The least kinetic energy at given moments

(a) A state of a particle in four-dimensional hyperbolic space of curvature −1 has ⟨y⟩ = 11/39, ⟨y²⟩ = 61/429, ⟨y³⟩ = 485/5577, ⟨y⁴⟩ = 329/5577 and ⟨y⁵⟩ = 1351/31603, where y = sech²r and r is the distance from a fixed point. Bound the least possible value T of ‖∇ψ‖² for such a state, with ‖ψ‖ = 1.
(b) As in (a), with ⟨y⟩ = 61/121, ⟨y²⟩ = 485/1573, ⟨y³⟩ = 329/1573, ⟨y⁴⟩ = 4053/26741 and ⟨y⁵⟩ = 483/4199.

Bounds are rounded outwards (lower ones down, upper ones up). Gaps and percentages come from the rounded numbers as printed.

(a) Every real W(r) gives T ≥ ⟨div W − W²⟩, where div W = W′ + 3W coth r. For W = ΣaᵢWᵢ that is a·b − a·Ma, with bᵢ = ⟨div Wᵢ⟩ and Mᵢⱼ = ⟨WᵢWⱼ⟩, and it is largest at Ma = b/2.

Take W₁ = tanh r:
  b₁ = ⟨3 + y⟩ = 3 + 11/39 = 128/39
  M₁₁ = ⟨1 − y⟩ = 1 − 11/39 = 28/39
The best field is W = (16/7) tanh r, so T ≥ ((16/7)·(128/39))/2 = 1024/273 > 3.7509157.

Add W₂ = y tanh r:
  b₂ = ⟨y + 3y²⟩ = 11/39 + 61/143 = 304/429
  M₁₂ = ⟨y − y²⟩ = 11/39 − 61/429 = 20/143
  M₂₂ = ⟨y² − y³⟩ = 61/429 − 485/5577 = 28/507
The best field is W = (3071/1502 + 1859y/1502) tanh r, so T ≥ ((3071/1502)·(128/39) + (1859/1502)·(304/429))/2 > 3.7937792.

Add W₃ = y² tanh r:
  b₃ = ⟨−y² + 5y³⟩ = −61/429 + 2425/5577 = 544/1859
  M₁₃ = ⟨y² − y³⟩ = 61/429 − 485/5577 = 28/507
  M₂₃ = ⟨y³ − y⁴⟩ = 485/5577 − 329/5577 = 4/143
  M₃₃ = ⟨y⁴ − y⁵⟩ = 329/5577 − 1351/31603 = 140/8619
The best field is W = (10201/5082 + 39y/22 − 2210y²/2541) tanh r, so T ≥ ((10201/5082)·(128/39) + (39/22)·(304/429) − (2210/2541)·(544/1859))/2 > 3.7948424.

The given moments are those of ψ = (1 + y)φ with φ = sech²r, as follows from ⟨yⁿ⁺¹⟩/⟨yⁿ⟩ = (2n + 1)/(2n + 5) under φ². In those averages
  norm = ⟨1 + 2y + y²⟩ = 1 + 2/5 + 3/35 = 52/35
  kinetic = ⟨4 + 12y − 16y³⟩ = 4 + 12/5 − 16/21 = 592/105
so T ≤ (592/105)/(52/35) = 148/39 < 3.7948718.

So 3.7948424 ≤ T ≤ 3.7948718, a gap of 0.00077% of the upper bound. The successive lower bounds 3.7509157, 3.7937792 and 3.7948424 reach 98.8%, 99.971% and 99.99923% of it.

(b) Take W₁ = tanh r:
  b₁ = ⟨3 + y⟩ = 3 + 61/121 = 424/121
  M₁₁ = ⟨1 − y⟩ = 1 − 61/121 = 60/121
The best field is W = (53/15) tanh r, so T ≥ ((53/15)·(424/121))/2 = 11236/1815 > 6.1906336.

Add W₂ = y tanh r:
  b₂ = ⟨y + 3y²⟩ = 61/121 + 1455/1573 = 2248/1573
  M₁₂ = ⟨y − y²⟩ = 61/121 − 485/1573 = 28/143
  M₂₂ = ⟨y² − y³⟩ = 485/1573 − 329/1573 = 12/121
The best field is W = (2617/838 + 871y/838) tanh r, so T ≥ ((2617/838)·(424/121) + (871/838)·(2248/1573))/2 > 6.2142448.

Add W₃ = y² tanh r:
  b₃ = ⟨−y² + 5y³⟩ = −485/1573 + 1645/1573 = 1160/1573
  M₁₃ = ⟨y² − y³⟩ = 485/1573 − 329/1573 = 12/121
  M₂₃ = ⟨y³ − y⁴⟩ = 329/1573 − 4053/26741 = 140/2431
  M₃₃ = ⟨y⁴ − y⁵⟩ = 4053/26741 − 483/4199 = 84/2299
The best field is W = (24904/8229 + 697y/422 − 11951y²/16458) tanh r, so T ≥ ((24904/8229)·(424/121) + (697/422)·(2248/1573) − (11951/16458)·(1160/1573))/2 > 6.2148587.

The given moments are those of ψ = (1 + y)φ with φ = sech³r, as follows from ⟨yⁿ⁺¹⟩/⟨yⁿ⟩ = (2n + 3)/(2n + 7) under φ². In those averages
  norm = ⟨1 + 2y + y²⟩ = 1 + 6/7 + 5/21 = 44/21
  kinetic = ⟨9 + 21y − 5y² − 25y³⟩ = 9 + 9 − 25/21 − 125/33 = 3008/231
so T ≤ (3008/231)/(44/21) = 752/121 < 6.2148761.

So 6.2148587 ≤ T ≤ 6.2148761, a gap of 0.00028% of the upper bound. The successive lower bounds 6.1906336, 6.2142448 and 6.2148587 reach 99.61%, 99.990% and 99.99972% of it.